Proving Temple's hypothesis for ¹Σ⁺, ³Σ⁺ and ³Π in LiH₂³⁺ (line with spacings R and 2R, R = 1.25 bohr)

Two electrons move in the continuum around fixed nuclei: Li, H(1) and H(2) lie on a line in that order, with spacings R and 2R, where R = 1.25. In atomic units Ĥ = h₁ + h₂ + 1/r₁₂, with h = −∇²/2 − 3/r_Li − 1/r_H(1) − 1/r_H(2). Energies omit the nuclear repulsion, 3/1.25 + 1/2.5 + 3/3.75 = 3.6. The point group is C∞v, of whose rotations about the z axis only multiples of 45° are used to sort the states. In each of the sectors ¹Σ⁺ (totally symmetric), ³Σ⁺ and ³Π (transforming like x), the levels are E₀ ≤ E₁ ≤ …, with each multiplet counted once. How much repulsion must a bound on E₁ keep for Temple's inequality to bound E₀?

Bounds are rounded outwards (lower ones and ρ down, upper ones up). Gaps and widths come from the printed numbers, and the gaps are rounded up.

For a normalized ψ of K symmetrized correlated Gaussians, λ = ⟨Ĥ⟩ is an upper bound and r = (Ĥ − λ)ψ is the residual. If λ < ρ ≤ E₁, then (Ĥ − E₀)(Ĥ − ρ) ≥ 0, which gives Temple's E₀ ≥ λ − ‖r‖²/(ρ − λ). Even with half its kinetic energy, h is certified to stay above −11. So with T the electrons' kinetic energy and any s > 0, Ĥ + c ≥ (T + s)/2 for c = 22 + s/2. Dividing the product by Ĥ + c discounts the residual's short wavelengths, and gives the weighted bound E₀ ≥ λ − μ(ρ + c)/(ρ − λ) for a certified μ ≥ 2⟨r|(T + s)⁻¹|r⟩. Both norms are rounded up far enough to cover the rounding of λ.

The states of h below −0.591 are counted by the eigenvalues above 1 of its Birman–Schwinger kernel. Expanding that in 1950 Sturmians, with a bound on the rest, shows that eigenvalue number 31 is at most 0.983, so there are only 30: 10×σ + 6×π + 3×δ + φ. Gaussian orbitals |i⟩ approximate those, and 5×σ + 2×π + δ more, marked °, allow for correlation. Bounds on their residuals prove h ≥ Σ eᵢ|i⟩⟨i| − 0.591(1 − P), where P projects on all 41. These are the main ones used below, with their radius about the centre of charge, their mean inverse distance from each kind of centre (which shows where they sit) and their e:

orbital | √⟨r²⟩ | ⟨1/r_Li⟩ | ⟨1/r_H(1)⟩ | ⟨1/r_H(2)⟩ | e
1σ | 1.12 | 2.98 | 0.83 | 0.27 | −5.586
2σ | 1.15 | 0.90 | 1.43 | 0.39 | −2.647
1π | 1.73 | 0.83 | 0.66 | 0.28 | −1.999
3σ | 2.39 | 0.75 | 0.49 | 0.31 | −1.797
4σ | 2.7 | 0.44 | 0.48 | 0.95 | −1.677
2π | 2.6 | 0.45 | 0.48 | 0.38 | −1.246
5σ | 2.8 | 0.48 | 0.56 | 0.28 | −1.210
6σ | 3.0 | 0.46 | 0.49 | 0.62 | −1.039
3π | 3.6 | 0.40 | 0.37 | 0.22 | −1.017
4π | 3.8 | 0.32 | 0.32 | 0.37 | −0.832
5π | 4.9 | 0.27 | 0.28 | 0.23 | −0.717
10σ | 5.8 | 0.24 | 0.25 | 0.31 | −0.612
7π° | 2.3 | 1.19 | 0.77 | 0.29 | −0.202
15σ° | 1.5 | 2.13 | 1.62 | 0.34 | 0.525

Without repulsion a configuration has its bare energy, the sum of its e. A state with an electron outside P is only known to lie above −5.586 − 0.591 = −6.177, a ceiling on every bound from these orbitals. Bazley's projection restores part of the repulsion: by Cauchy–Schwarz, 1/r₁₂ is at least the operator that is (Q r₁₂ Q)⁻¹ on a set Q of configurations and 0 elsewhere, so that replacement lowers every level. A bound is set either by an eigenvalue of the matrix inside Q or by something left outside. Q starts from the lowest two configurations. Each later step adds the lowest one outside if that holds the bound down, and otherwise the one that gains most at that step. The first few give a certificate: with their bare energies D on a diagonal and a rounded matrix M ≥ Q r₁₂ Q, completing squares in D + M⁻¹ − x leaves as many negative ones as there are eigenvalues below x. That is done with the exact M⁻¹ and shown rounded, without terms under 0.0005, and rounding M and x can leave it a little below the table's row for the same configurations. The conclusions use each table's last row, and not these short certificates. Each table also shows how far below λ the two bounds on E₀ fall with that ρ, rounded up.

¹Σ⁺ has 15·16/2 (σ⊗σ) + 8·9/2 (π⊗π) + 4·5/2 (δ⊗δ) + 1·2/2 (φ⊗φ) = 167 configurations. With K = 128 (15 s), λ = −9.4597973, ‖r‖² = 0.422, s = 5, c = 24.5 and μ = 3.19×10⁻⁶.

added to Q | its bare energy | ρ set by | ρ | ρ − λ | Temple gap | weighted gap
nothing |  | 1σ 2σ | −8.233 | 1.2267973 | 0.344 | 0.0000423
(1σ)² | −5.586 − 5.586 = −11.172 | 1σ 2σ | −8.233 | 1.2267973 | 0.344 | 0.0000423
1σ 2σ | −5.586 − 2.647 = −8.233 | Q's matrix | −7.538 | 1.9217973 | 0.220 | 0.0000282
1σ 4σ | −5.586 − 1.677 = −7.263 | Q's matrix | −7.527 | 1.9327973 | 0.219 | 0.0000281
1σ 6σ | −5.586 − 1.039 = −6.625 | Q's matrix | −7.515 | 1.9447973 | 0.217 | 0.0000279
1σ 15σ° | −5.586 + 0.525 = −5.061 | Q's matrix | −7.504 | 1.9557973 | 0.216 | 0.0000278
1σ 10σ | −5.586 − 0.612 = −6.198 | Q's matrix | −7.499 | 1.9607973 | 0.216 | 0.0000277
all 167 |  | Q's matrix | −7.448 | 2.0117973 | 0.210 | 0.0000271

Dropping the repulsion already gives ρ > λ. For the first three, with x = −7.528:

rows of M | rows of M⁻¹, to four decimals | diagonal of D + M⁻¹ − x
0.735  −0.152  −0.097 | 1.4008  0.1570  0.0593 | −2.2432
−0.152  1.488  −0.350 | 0.1570  0.7073  0.0817 | 0.0023
−0.097  −0.350  3.218 | 0.0593  0.0817  0.3214 | 0.5864

The quadratic form is about −2.243(v₁ − 0.070v₂ − 0.026v₃)² + 0.588(v₃ + 0.146v₂)² + 0.0008v₂². Outside Q nothing is below 1σ 3σ at −7.383, so E₁ ≥ −7.528, against the table's −7.527.

³Σ⁺ has 15·14/2 (σ⊗σ) + 8·7/2 (π⊗π) + 4·3/2 (δ⊗δ) = 139 configurations. With K = 256 (53 s), λ = −7.541720, ‖r‖² = 0.299, s = 5, c = 24.5 and μ = 4.18×10⁻⁶.

added to Q | its bare energy | ρ set by | ρ | ρ − λ | Temple gap | weighted gap
nothing |  | 1σ 3σ | −7.383 | 0.158720 | 1.89 | 0.000451
1σ 2σ | −5.586 − 2.647 = −8.233 | 1σ 3σ | −7.383 | 0.158720 | 1.89 | 0.000451
1σ 3σ | −5.586 − 1.797 = −7.383 | 1σ 4σ | −7.263 | 0.278720 | 1.08 | 0.000259
1σ 4σ | −5.586 − 1.677 = −7.263 | Q's matrix | −6.969 | 0.572720 | 0.523 | 0.000128
1σ 6σ | −5.586 − 1.039 = −6.625 | Q's matrix | −6.959 | 0.582720 | 0.514 | 0.000126
1σ 15σ° | −5.586 + 0.525 = −5.061 | Q's matrix | −6.957 | 0.584720 | 0.512 | 0.000126
1σ 10σ | −5.586 − 0.612 = −6.198 | Q's matrix | −6.955 | 0.586720 | 0.510 | 0.000125
all 139 |  | Q's matrix | −6.940 | 0.601720 | 0.497 | 0.000122

Dropping the repulsion already gives ρ > λ. For the first three, with x = −6.969:

rows of M | rows of M⁻¹, to four decimals | diagonal of D + M⁻¹ − x
1.603  −0.210  0.323 | 0.6424  0.0545  −0.0566 | −0.6216
−0.210  2.004  −0.452 | 0.0545  0.5199  0.0673 | 0.1059
0.323  −0.452  3.229 | −0.0566  0.0673  0.3248 | 0.0308

The quadratic form is about −0.622(v₁ − 0.088v₂ + 0.091v₃)² + 0.111(v₂ + 0.563v₃)² + 0.0008v₃². Outside Q nothing is below 1σ 5σ at −6.796, so E₁ ≥ −6.969.

³Π has 15·8 (σ⊗π) + 8·4 (π⊗δ) + 4·1 (δ⊗φ) = 156 configurations. With K = 256 (87 s), λ = −6.906310, ‖r‖² = 0.415, s = 5, c = 24.5 and μ = 8.51×10⁻⁶. This ψ also reaches ³Φ, which Bazley's bound puts above −6.177.

added to Q | its bare energy | ρ set by | ρ | ρ − λ | Temple gap | weighted gap
nothing |  | 1σ 2π | −6.832 | 0.074310 | 5.59 | 0.002024
1σ 1π | −5.586 − 1.999 = −7.585 | 1σ 2π | −6.832 | 0.074310 | 5.59 | 0.002024
1σ 2π | −5.586 − 1.246 = −6.832 | 1σ 3π | −6.603 | 0.303310 | 1.37 | 0.000503
1σ 3π | −5.586 − 1.017 = −6.603 | Q's matrix | −6.463 | 0.443310 | 0.937 | 0.000347
1σ 7π° | −5.586 − 0.202 = −5.788 | Q's matrix | −6.458 | 0.448310 | 0.926 | 0.000343
1σ 5π | −5.586 − 0.717 = −6.303 | Q's matrix | −6.453 | 0.453310 | 0.916 | 0.000339
1σ 4π | −5.586 − 0.832 = −6.418 | Q's matrix | −6.450 | 0.456310 | 0.910 | 0.000337
all 156 |  | Q's matrix | −6.443 | 0.463310 | 0.896 | 0.000332

Dropping the repulsion already gives ρ > λ. For the first three, with x = −6.464:

rows of M | rows of M⁻¹, to four decimals | diagonal of D + M⁻¹ − x
1.627  −0.289  −0.380 | 0.6412  0.0581  0.0694 | −0.4798
−0.289  2.816  0.311 | 0.0581  0.3642  −0.0280 | −0.0038
−0.380  0.311  3.251 | 0.0694  −0.0280  0.3184 | 0.1794

The quadratic form is about −0.480(v₁ − 0.121v₂ − 0.145v₃)² + 0.189(v₃ − 0.104v₂)² + 0.0012v₂². Outside Q nothing is below 1σ 4π at −6.418, so E₁ ≥ −6.464, against the table's −6.463.

Below, E₀ is enclosed by λ and the smallest gap. Separate Ritz calculations bound E₁ from above. The width of E₀'s enclosure is given relative to the ionization energy (the ion's ground energy, from a separate trial function, less this level's upper bound: −5.582 + 9.459 = 3.877 for ¹Σ⁺, −5.582 + 7.541 = 1.959 for ³Σ⁺, −5.582 + 6.906 = 1.324 for ³Π).

sector | leading configurations of E₀ → E₁ (uncertified) | E₀ | width | E₁ | E₁ − E₀
¹Σ⁺ | (1σ)² (96%) → 1σ 2σ (87%) | [−9.4598244, −9.4597973] | 0.00070% | [−7.448, −7.407] | [2.011, 2.053]
³Σ⁺ | 1σ 2σ (96%) → 1σ 4σ (75%) | [−7.541842, −7.541720] | 0.0062% | [−6.94, −6.930] | [0.601, 0.612]
³Π | 1σ 1π (93%) → 1σ 2π (85%) | [−6.906642, −6.906310] | 0.025% | [−6.443, −6.429] | [0.463, 0.478]

The second Ritz value of ψ's Gaussians, −7.394 in ¹Σ⁺, is above E₁ and would be a false ρ. The lowest triplet is ³Σ⁺, as the same methods give ³Π ≥ −6.906642, ³Δ ≥ −6.309 and at least −6.177 in every other sector.